Counting the bound states of a well between two plateaus

A particle on the line has H = −d²/dx² + V with V = −4 tanh³x + 12 tanh²x (ħ²/2m = 1). How many levels E₀ < E₁ < … lie below the continuum? Also enclose the highest of them.

Bounds are rounded outwards (lower ones down, upper ones up). Gaps and percentages come from the rounded numbers as printed.

Put t = tanh x ∈ (−1, 1), so that t′ = 1 − t² and V = 12t² − 4t³, which tends to 16 on the left and 8 on the right. The continuum starts at 8, which is also the min–max value of any level that doesn't exist.

The Rosen–Morse potential V₀ = 12t² − 3t has levels eₙ = 12 − (3 − n)² − (9/4)/(3 − n)² while 3 − n > √6/2, and a continuum from 9. Since
  V − V₀ + 1 = −4t³ + 3t + 1 = 4(1 − t)(t + 1/2)² ≥ 0
min–max gives E₂ ≥ 9 − 1 = 8. So there are at most two levels.

Take φ = e^(2x/3) (sech x)^(5/3) and the orthogonal χ = (t − 2/5)φ. Matrix elements are taken as (g, Hh) = ∫(g′h′ + Vgh). Averaging over the normalized φ², (n + 10/3)⟨tⁿ⁺¹⟩ = n⟨tⁿ⁻¹⟩ + (4/3)⟨tⁿ⟩, so ⟨t⟩ = 2/5, ⟨t²⟩ = 23/65, ⟨t³⟩ = 31/130, ⟨t⁴⟩ = 269/1235 and ⟨t⁵⟩ = 461/2717. Then
  (φ, Hφ) = ⟨−4t³ + 133t²/9 − 20t/9 + 4/9⟩ = −62/65 + 3059/585 − 8/9 + 4/9 = 249/65
  (φ, Hχ) = ⟨−4t⁴ + 812t³/45 − 44t²/5 − t/3 + 22/45⟩ = −1076/1235 + 12586/2925 − 1012/325 − 2/15 + 22/45 = 4158/6175
  (χ, Hχ) = ⟨−4t⁵ + 1004t⁴/45 − 3904t³/225 − 16t²/75 + 88t/45 + 121/225⟩ = −1844/2717 + 270076/55575 − 60512/14625 − 368/4875 + 176/225 + 121/225 = 437409/339625
  ‖χ‖² = ⟨t² − 4t/5 + 4/25⟩ = 23/65 − 8/25 + 4/25 = 63/325
The Ritz values solve (E − 249/65)(E − 6943/1045) = 274428/117325, so E₀ ≤ 14230/2717 − √((19109/13585)² + 274428/117325) < 3.160 and E₁ ≤ 14230/2717 + √((19109/13585)² + 274428/117325) < 7.316. That is below 8, so the count is exactly two.

The Rosen–Morse potential V₀ = 266t²/25 − 56t/25 has levels eₙ = 266/25 − (14/5 − n)² − (784/625)/(14/5 − n)² while 14/5 − n > 2√7/5, and a continuum from 42/5. Since
  V − V₀ + 9/20 = −4t³ + 34t²/25 + 56t/25 + 9/20 = (t + 1/3)²(302/75 − 4t) + 7/2700 ≥ 0
min–max gives E₁ ≥ 14201/2025 − 9/20 = 53159/8100.

So 6.562 ≤ E₁ ≤ 7.316, a gap of 107% of its binding energy (0.707). Numerically (uncertified) E₁ ≈ 7.2933. On the same scale the lower bound misses it by 103%, and the upper by 3.2%.